Weighted clusters for the transverse-field Ising ferromagnet on the simple cubic lattice, h = 6

Spins 1/2 with Pauli matrices X, Y, Z sit on the infinite simple cubic lattice. Its 3D cell has one site (A), and A(1,0,0) is A shifted by (1,0,0) cells. Each cell's three bonds are equivalent, with J = −1: A–A(1,0,0), A–A(0,1,0), A–A(0,0,1).
H = Σ J ZᵢZⱼ − h Σ Xᵢ counts each bond once, with h = 6. Bound the ground-state energy per site, e.

Bounds are rounded outwards (lower ones down, upper ones up), and a tiny safety margin can shift even round values. Gaps and percentages come from the printed numbers.

Let z be the mean of ⟨ZZ⟩ over the bonds and x that of ⟨X⟩ over the sites. Then e = −3z − 6x. A site's X term anticommutes with its half of its bonds, of norm 3. Their squares add, so e ≥ −√(6² + 3²) ≥ −6.7083.

Any state bounds e from above. These repeat a unit along the given cell vectors, perhaps with commuting or disjoint gates on top, so that interval arithmetic can evaluate them on the infinite lattice.
optimized unit | repeated by | e ≤
one unentangled spin | (1,0,0) (0,1,0) (0,0,1) | −6 + 10⁻⁶
one spin with 3 commuting gates exp(−iθSᶻSᶻ), one a bond, in local axes | (1,0,0) (0,1,0) (0,0,1) | −6.1217
one 16-site cluster | (2,−2,0) (1,1,2) (1,1,−2) | −6.0750
one 12-site cluster joined by three 4-site gates | (2,0,−2) (1,0,2) (0,2,0) | −6.1128

For Anderson's cluster bound, spread one cell's total couplings, −3 for z and −6 for x, over the matching terms in a cluster, to make an operator W. Averaged over its symmetry copies, ⟨W⟩ = e in the ground state, so e ≥ λ for its lowest eigenvalue λ. The weights can be tuned, and other terms added with weights that cancel over equivalent places, since neither changes that average. These are six of 33 clusters tried with tuned weights, each the best trade-off of bound and simplicity in its size range, except III, picked as a weaker contrast:
I, A with four of its six neighbours: A, A(0,1,0), A(0,−1,0), A(0,0,1), A(0,0,−1)
II, A with its six neighbours: A, A(1,0,0), A(−1,0,0), A(0,1,0), A(0,−1,0), A(0,0,1), A(0,0,−1)
III, a hexagon with two of its 20 neighbours: A, A(1,0,0), A(1,1,0), A(1,1,1), A(0,1,1), A(0,0,1), A(0,1,0), A(1,0,1)
IV, A with its six neighbours and two further sites: A, A(−1,0,0), A(1,0,0), A(−2,0,0), A(2,0,0), A(0,1,0), A(0,−1,0), A(0,0,1), A(0,0,−1)
V, A with its six neighbours and four further sites: A, A(−1,0,0), A(1,0,0), A(0,1,0), A(0,−1,0), A(0,0,1), A(0,0,−1), A(0,1,1), A(0,1,−1), A(0,−1,1), A(0,−1,−1)
VI, a bond with its ten neighbours and two further sites: A, A(1,0,0), A(−1,0,0), A(2,0,0), A(−2,0,0), A(3,0,0), A(0,1,0), A(0,−1,0), A(0,0,1), A(0,0,−1), A(1,1,0), A(1,−1,0), A(1,0,1), A(1,0,−1)

The table has certified lower bounds on e, with the number of free weights in brackets. The gap is from a row's best bound to the best trial state's energy, relative to that energy's magnitude, 6.1217.
cluster | sites | bonds | equal weights | tuned weights | added pair terms | added three-site terms | gap | seconds
I | 5 | 4 | −6.4885 | −6.2901 (1) | none free | none free | 2.8% | <0.1
II | 7 | 6 | −6.4719 | −6.2162 (1) | none free | none free | 1.5% | 0.4
III | 8 | 12 | −6.2788 | none free | none free | none free | 2.6% | 0.2
IV | 9 | 8 | −6.4497 | −6.2075 (5) | −6.1957 (18) | −6.1957 (56) | 1.2% | 1
V | 11 | 14 | −6.3273 | −6.1953 (5) | −6.1715 (21) | −6.1710 (93) | 0.81% | 5
VI | 14 | 17 | −6.3463 | −6.1820 (7) | −6.1607 (36) | not run | 0.64% | 32
On VI, tuned weights close 73% of the gap from −6.3463 and added pair terms 9.5%. The 7 sites of II beat the 8 of III by 0.0626.

Number the sites of II from 1 to 7. Each row's terms share its weight evenly.
for | terms | equal weight | mean in a ground state of that W | tuned weight
z | 1–2, 1–3, 1–4, 1–5, 1–6, 1–7 | −3 | 0.335 | −3
x | 1 | −6/7 | 0.745 | −4.3
x | 2, 3, 4, 5, 6, 7 | −36/7 | 0.939 | −1.7
Equal weights let x be 0.745 on site 1 but 0.939 on the equivalent site 2. Tuning gives these two terms the weights −4.3 and −0.28, and both means become 0.939 in a mixture of the tuned W's lowest states. With these rounded weights, interval Cholesky factorization proves W ≥ −6.2162, so e ≥ −6.2162.

The best lower bound is the table's entry for VI with added pair terms, whose certificate isn't printed. So −6.1607 ≤ e ≤ −6.1217, which is 0.1217 to 0.1607 below the unentangled state's −6. Quantum Monte Carlo on 1000 sites at temperature 1/10 gives an uncertified −6.1335 ± 0.0020.
uncertified mean | optimum of cluster VI | best trial state | difference × coefficient in e
z | 0.1414 | 0.0791 | 0.1869
x | 0.9561 | 0.9808 | −0.1482
The last column adds up to 0.0387, which differs from cluster VI's gap of 0.0390 as its optimum's means are only approximate.

Retuning cluster V, without added terms, at other values of h gives these bounds, beside its uncertified means:
h | e ≥ | z | x
0 | −3.0001 | 1.00 | 0.00
2 | −3.3369 | 0.88 | 0.34
4 | −4.4242 | 0.45 | 0.77
8 | −8.1275 | 0.10 | 0.98
10 | −10.0950 | 0.07 | 0.99
14 | −14.0631 | 0.05 | 0.99
Used as a trial state at another h, the original ground state has energy e + (−x)(h − 6), which can't be below that row's bound. Since e ≤ −6.1217, h = 14 gives x ≤ (−14.0631 + 6.1217)/(−8) ≤ 0.993 and h = 4 gives x ≥ (−4.4242 + 6.1217)/2 ≥ 0.848.